Rabi-coupled bosons on the zigzag chain at filling 1/2

Each site of the infinite zigzag chain (short bonds join i to i + 1, and long bonds i to i + 2) holds any number of bosons a and b, with n = n_a + n_b. A site has 2 short bonds and 2 long bonds.
H = −Σ_short K_ij − ¼ Σ_long K_ij + Σ u_i, with K_ij = a_i†a_j + b_i†b_j + h.c. and u = n_a(n_a − 1) + n_b(n_b − 1) + n_a n_b − 2(a†b + b†a).
Bound e, the lowest energy per site at mean density ⟨n⟩ = 1/2.

Bounds and percentage ranges are rounded outwards (lower ends down, upper ends up). Gaps and other percentages come from the printed numbers.

Anderson's bound writes H as a sum of overlapping cluster Hamiltonians h, each at least its lowest level. A chemical potential handles the density: replacing u by v = u + 4n shifts e by 2. Each h conserves N = Σ n, so small N can be diagonalized (levels at or near the minimum are rounded down, to certified floors). For the tail of large N, h is bounded by a sum of one-site floors, since ±K_ij ≤ n_i + n_j, and minimizing over the composition, with a†b + b†a ≤ n, gives u ≥ ¾n² − 3n.
A short bond has h = −K₁₂ + 0.4(v₁ + v₂). On |b, b⟩, |a, b⟩, |a, a⟩, |b², 0⟩, |ab, 0⟩, |a², 0⟩ (symmetrized) it is [3.2, −0.8√2, 0, −2, 0, 0; −0.8√2, 3.2, −0.8√2, 0, −2, 0; 0, −0.8√2, 3.2, 0, 0, −2; −2, 0, 0, 4, −0.8√2, 0; 0, −2, 0, −0.8√2, 3.6, −0.8√2; 0, 0, −2, 0, −0.8√2, 4]. For N = 0…3 the lowest levels are 0, −0.2001, −0.126, 0.231. For whole n the floor is 0.3n² − 0.6n ≥ 0.3n − 0.6 on each end, so h ≥ 0.3N − 1.2, which is at least 0 from N = 4 on.
A long bond has 1/4 times the h of a short bond.
So e ≥ −2 − 0.2001 − 0.0501 ≥ −2.251.

For the star of bonds around a site, let h be 0.56u + 2.12n at the centre, plus the mean of 0.34u + 1.5n − K over its 2 short neighbours, plus the mean of 0.1u + 0.38n − 0.25K over its 2 long neighbours. For N = 0…6 the lowest levels are 0, −0.112, −0.1545, −0.1547, −0.122, −0.058, 0.035, and none is below 0.157 from there to N = 11. For whole n the floor is 0.42n² − 0.81n ≥ 0.2n − 0.59 on the centre, 0.1275n² − 0.26n ≥ 0.2n − 0.41 on each of 2 tips and 0.0375n² − 0.085n ≥ 0.2n − 0.54 on each of 2 tips, so h ≥ 0.2N − 2.49, which is at least −0.09 from N = 12 on. The stars add up to H with u replaced by u + 4n, so e ≥ −2 − 0.1547 ≥ −2.155.

Trial states bound e from above. The best Gutzwiller product of one-site states that was found has probabilities P(0), P(1), … ≈ 0.575, 0.355, 0.065, 0.005, <0.001, … with |⟨a⟩| = 0.49 and |⟨b⟩| = 0.49. From its unrounded amplitudes, on-site energy −0.8809 and hopping −1.2216 give e ≤ −2.102. Products of clusters of 2 sites, holding 1/2 of the short bonds, give −2.106. Matrix-product states of bond dimension 2, 4 and 8 give −2.125, −2.128 and −2.128.

In the table, a cluster's bonds first have equal weights within a class, each with its share of its ends. Then each u, n and bond gets its own weight. The chemical potential is optimized for every entry. Sectors up to the listed N are certified one by one, on symmetric states, which hold the lowest level by Perron–Frobenius. A star's rim is the bonds among its tips. Gaps from the reweighted bounds to −2.128 are relative to T = 1.22, the size of the hopping energy in the matrix-product state.
clusters | sites | N ≤ | states in the largest sector | e ≥ (equal) | e ≥ (reweighted) | gap | seconds
bonds | 2, 2 | 18 | 670 | −2.251 | −2.251 | 10% | 0.7
pairs of adjacent bonds of one class | 3, 3 | 7 | 416 | −2.180 | −2.180 | 4.3% | 0.3
triangles | 3 | 7 | 416 | −2.179 | −2.179 | 4.2% | 0.2
two triangles on one bond | 4 | 8 | 3235 | −2.173 | −2.172 | 3.6% | 0.4
stars | 5 | 12 | 82994 | −2.156 | −2.155 | 2.2% | 19
stars with their rims | 5 | 10 | 46378 | −2.154 | −2.153 | 2.0% | 8

Once averaged over the lattice's symmetries, a state has the same ⟨n⟩, ⟨u⟩ and ⟨K⟩ throughout each class, and reweighting exploits that. The optimum of the equally weighted stars with their rims has these uncertified averages:
part | averages | its best share of the class's u or K
α: 1 site of degree 4 | ⟨n⟩ = 0.50, ⟨u⟩ = −0.917 | 0.39
β: 2 sites of degree 3 | ⟨n⟩ = 0.50, ⟨u⟩ = −0.925 | 0.44
γ: 2 sites of degree 2 | ⟨n⟩ = 0.50, ⟨u⟩ = −0.919 | 0.17
2 short bonds α–β | ⟨K⟩ = 0.99 | 0.70
2 long bonds α–γ | ⟨K⟩ = 0.98 | 0.78
1 long bond β–β | ⟨K⟩ = 0.98 | 0.22
2 short bonds β–γ | ⟨K⟩ = 0.99 | 0.30
After reweighting, ⟨u⟩ = −0.920 on sites, ⟨K⟩ = 0.99 on short bonds and ⟨K⟩ = 0.98 on long bonds. Leaving the weights of n, of u or of the bonds unoptimized gives −2.154, −2.154 or −2.154. With all weights free, also making equivalent sites agree on every P(n) up to n = 4 adds nothing visible. At the reweighted optimum (−2.153) the 5-site cluster has N = 2 and 3 with weights 0.50 and 0.50, and P(n) ≈ 0.553, 0.395, 0.051, 0.001, <0.001, … on a site of degree 4, against 0.560, 0.382, 0.056, 0.002, <0.001, … in the matrix-product state. Thus −2.153 ≤ e ≤ −2.128, and the Gutzwiller bound is too high by 2.1% to 4.2% of T.

With the hopping scaled by s, using reweighted two triangles on one bond:
s | e ≥ | Gutzwiller e ≤
1/4 | −1.261 | −1.218
1/2 | −1.558 | −1.500
3/4 | −1.863 | −1.798
5/4 | −2.482 | −2.408
3/2 | −2.793 | −2.717
2 | −3.415 | −3.336
As e is concave in s, the true hopping energy at s = 1 is at least (−3.415 + 2.128)/1 = −1.287 and at most (−2.128 + 1.261)/0.75 = −1.156.